Ground-state bootstrap of a soft mode with two components

On the whole of ℝ², with ħ = 1, H = ½(p_x² + p_y²) + V and
  V = 0.5(x² + y²) − 0.5(x² + y²)² − x²y² + 0.25(x² + y²)³ − 0.25x².
Bound the ground energy E₀ on both sides.

Bounds, including derived ones, are rounded outwards (lower ones down, upper ones up). Widths and growth factors come from the printed numbers, and keep two significant digits.

Expanded, V = 0.25x⁶ + 0.75x⁴y² + 0.75x²y⁴ + 0.25y⁶ − 0.5x⁴ − 2x²y² − 0.5y⁴ + 0.25x² + 0.5y². The ground state is invariant under y → −y and x → −x. The partial derivatives of V are
  V_x = 1.5x⁵ + 3x³y² + 1.5xy⁴ − 2x³ − 4xy² + 0.5x
  V_y = 1.5x⁴y + 3x²y³ + 1.5y⁵ − 4x²y − 2y³ + y
Stationarity, ⟨[H, O]⟩ = 0, gives
  O = xp_x: ⟨p_x²⟩ = 1.5⟨x⁶⟩ + 3⟨x⁴y²⟩ + 1.5⟨x²y⁴⟩ − 2⟨x⁴⟩ − 4⟨x²y²⟩ + 0.5⟨x²⟩
  O = yp_y: ⟨p_y²⟩ = 1.5⟨x⁴y²⟩ + 3⟨x²y⁴⟩ + 1.5⟨y⁶⟩ − 4⟨x²y²⟩ − 2⟨y⁴⟩ + ⟨y²⟩
So E₀ = ⟨ε⟩, with ε = x⁶ + 3x⁴y² + 3x²y⁴ + y⁶ − 1.5x⁴ − 6x²y² − 1.5y⁴ + 0.5x² + y².

Every state has ⟨O†O⟩ ≥ 0, and the ground state also has ⟨O†[H, O]⟩ ≥ 0, as O cannot lower its energy. For O = ∂_x + W, with a polynomial W, these are ⟨P⟩ ≥ 0 and ⟨N⟩ ≥ 0, where
  P = xV_x + W² − W_x, N = ½V_xx − 2WV_x + 0.5|∇W|², and likewise in the other variables.

From below:
  O = ∂_x + 0.4x + 0.4x³: P₁ = 1.66x⁶ + 3x⁴y² + 1.5x²y⁴ − 1.68x⁴ − 4x²y² − 0.54x² − 0.4
  O = ∂_y + 0.7y − 0.1x²y + 0.3y³: P₂ = 1.51x⁴y² + 2.94x²y⁴ + 1.59y⁶ − 4.14x²y² − 1.58y⁴ + 0.1x² + 0.59y² − 0.7
  ε − 0.5P₁ − 0.5P₂ = 0.17x⁶ + 0.745x⁴y² + 0.78x²y⁴ + 0.205y⁶ − 0.66x⁴ − 1.93x²y² − 0.71y⁴ + 0.72x² + 0.705y² + 0.55
This equals 0.535 + Σ vᵀGv, where the positive pivots of G's Gaussian elimination show that it is a sum of squares:
  v = (y², 1), G = [0.012, −0.01; −0.01, 0.015], pivots ≈ 0.012, 0.0067
  v = (xy², x³, x), G = [0.362, 0.2085, −0.496; 0.2085, 0.17, −0.33; −0.496, −0.33, 0.72], pivots ≈ 0.36, 0.050, 0.0010
  v = (y³, x²y, y), G = [0.205, 0.209, −0.361; 0.209, 0.328, −0.469; −0.361, −0.469, 0.725], pivots ≈ 0.21, 0.11, 6.0×10⁻⁴
Hence E₀ ≥ 0.535.

From above:
  O = ∂_x + 3.4x: N₃ = −10.2x⁶ − 20.4x⁴y² − 10.2x²y⁴ + 17.35x⁴ + 31.7x²y² + 0.75y⁴ − 6.4x² − 2y² + 6.03
  O = ∂_y + 3.3y: N₄ = −9.9x⁴y² − 19.8x²y⁴ − 9.9y⁶ + 0.75x⁴ + 30.9x²y² + 16.95y⁴ − 2x² − 9.6y² + 5.945
  −ε − 0.11N₃ − 0.12N₄ = 0.122x⁶ + 0.432x⁴y² + 0.498x²y⁴ + 0.188y⁶ − 0.4985x⁴ − 1.195x²y² − 0.6165y⁴ + 0.444x² + 0.372y² − 1.3767
This equals −1.68 + Σ vᵀGv:
  v = (y², x², 1), G = [0.0815, 0.0575, −0.1455; 0.0575, 0.0595, −0.117; −0.1455, −0.117, 0.3033], pivots ≈ 0.082, 0.019, 0.033
  v = (xy², x³, x), G = [0.206, 0.1465, −0.367; 0.1465, 0.122, −0.279; −0.367, −0.279, 0.678], pivots ≈ 0.21, 0.018, 0.0060
  v = (y³, x²y, y), G = [0.188, 0.146, −0.349; 0.146, 0.139, −0.288; −0.349, −0.288, 0.663], pivots ≈ 0.19, 0.026, 0.0039
Hence E₀ ≤ 1.68.

Give weight 1 to x and y and weight 3 to each momentum. Both conditions, for all O up to a total weight, and stationarity, for products of two such O, form a semidefinite program in the moments. Its least and greatest ⟨H⟩ bound E₀, and its duals are checked exactly. The width between the bounds is relative to the zero-point energy, E₀ − min V ≈ 1.09.

constraints | free moments | lower | upper | width | seconds
⟨V⟩ with position moments only | 9 | −0.3175 | none | — | 0.02
weight 3, without ⟨O†[H, O]⟩ ≥ 0 | 9 | 0.582 | none | — | 0.03
weight 3 (12 operators) | 12 | 0.582 | 1.472 | 0.82 | 0.07
weight 4 (21 operators) | 21 | 0.679 | 0.934 | 0.23 | 0.1
weight 5 (33 operators) | 31 | 0.7651 | 0.805 | 0.037 | 0.2
weight 6 (51 operators) | 42 | 0.77011 | 0.7732 | 0.0028 | 0.3
weight 7 (75 operators) | 57 | 0.7706492 | 0.7706591 | 9.1×10⁻⁶ | 0.9
weight 8 (105 operators) | 75 | 0.77065156 | 0.77065176 | 1.8×10⁻⁷ | 2

Trial states give E₀ ≤ 0.7795 (Hartree product) and E₀ ≤ 0.77065169 (44 oscillator states a variable). The bootstrap's upper bound passes the first at weight 6.

With constraints left out at weight 6, each bound's distance from the opposite end of the best interval, [0.77065156, 0.77065169], grows by the factor in brackets:

restriction | lower | upper
no O above weight 3 mixes variables | 0.751 (×36) | 0.882 (×44)
⟨O†O⟩ only without momenta | 0.493 (×510) | 1.012 (×95)
⟨O†O⟩ only to weight 5 | 0.7691 (×2.9) | 0.785 (×5.6)
no O of weight 6 acts on x | 0.7671 (×6.6) | 0.793 (×8.8)
no O of weight 6 acts on y | 0.7674 (×6.0) | 0.790 (×7.6)

The same constraints bound other means. The further columns are uncertified.

mean of | certified at weight 6 | a loose optimum at weight 3, without ⟨O†[H, O]⟩ ≥ 0 | Hartree product state
x² | [0.4685, 0.4718] | 0.50 | 0.46
y² | [0.4149, 0.4169] | 0.46 | 0.41
x²y² | [0.1811, 0.1836] | 0.28 | 0.19
x⁴ | [0.5356, 0.5403] | 0.67 | 0.52
p_x² | [0.6042, 0.6080] | 0.53 | 0.61

O = x − 0.1x³ − 0.03xy² has zero mean, ⟨O[H, O]⟩ ≤ 0.3733 and ⟨O²⟩ ≥ 0.3605, so E₁ − E₀ ≤ 1.036 (diagonalization gives 1.031). The variance of x is at least 0.468, so the dipole sum rule makes its polarizability at least 4 × 0.468² ≥ 0.876. The harmonic approximation min V + ½Σω, with min V ≈ −0.317 and ω ≈ 1.81, 2.72, gives 1.948, which is provably too high.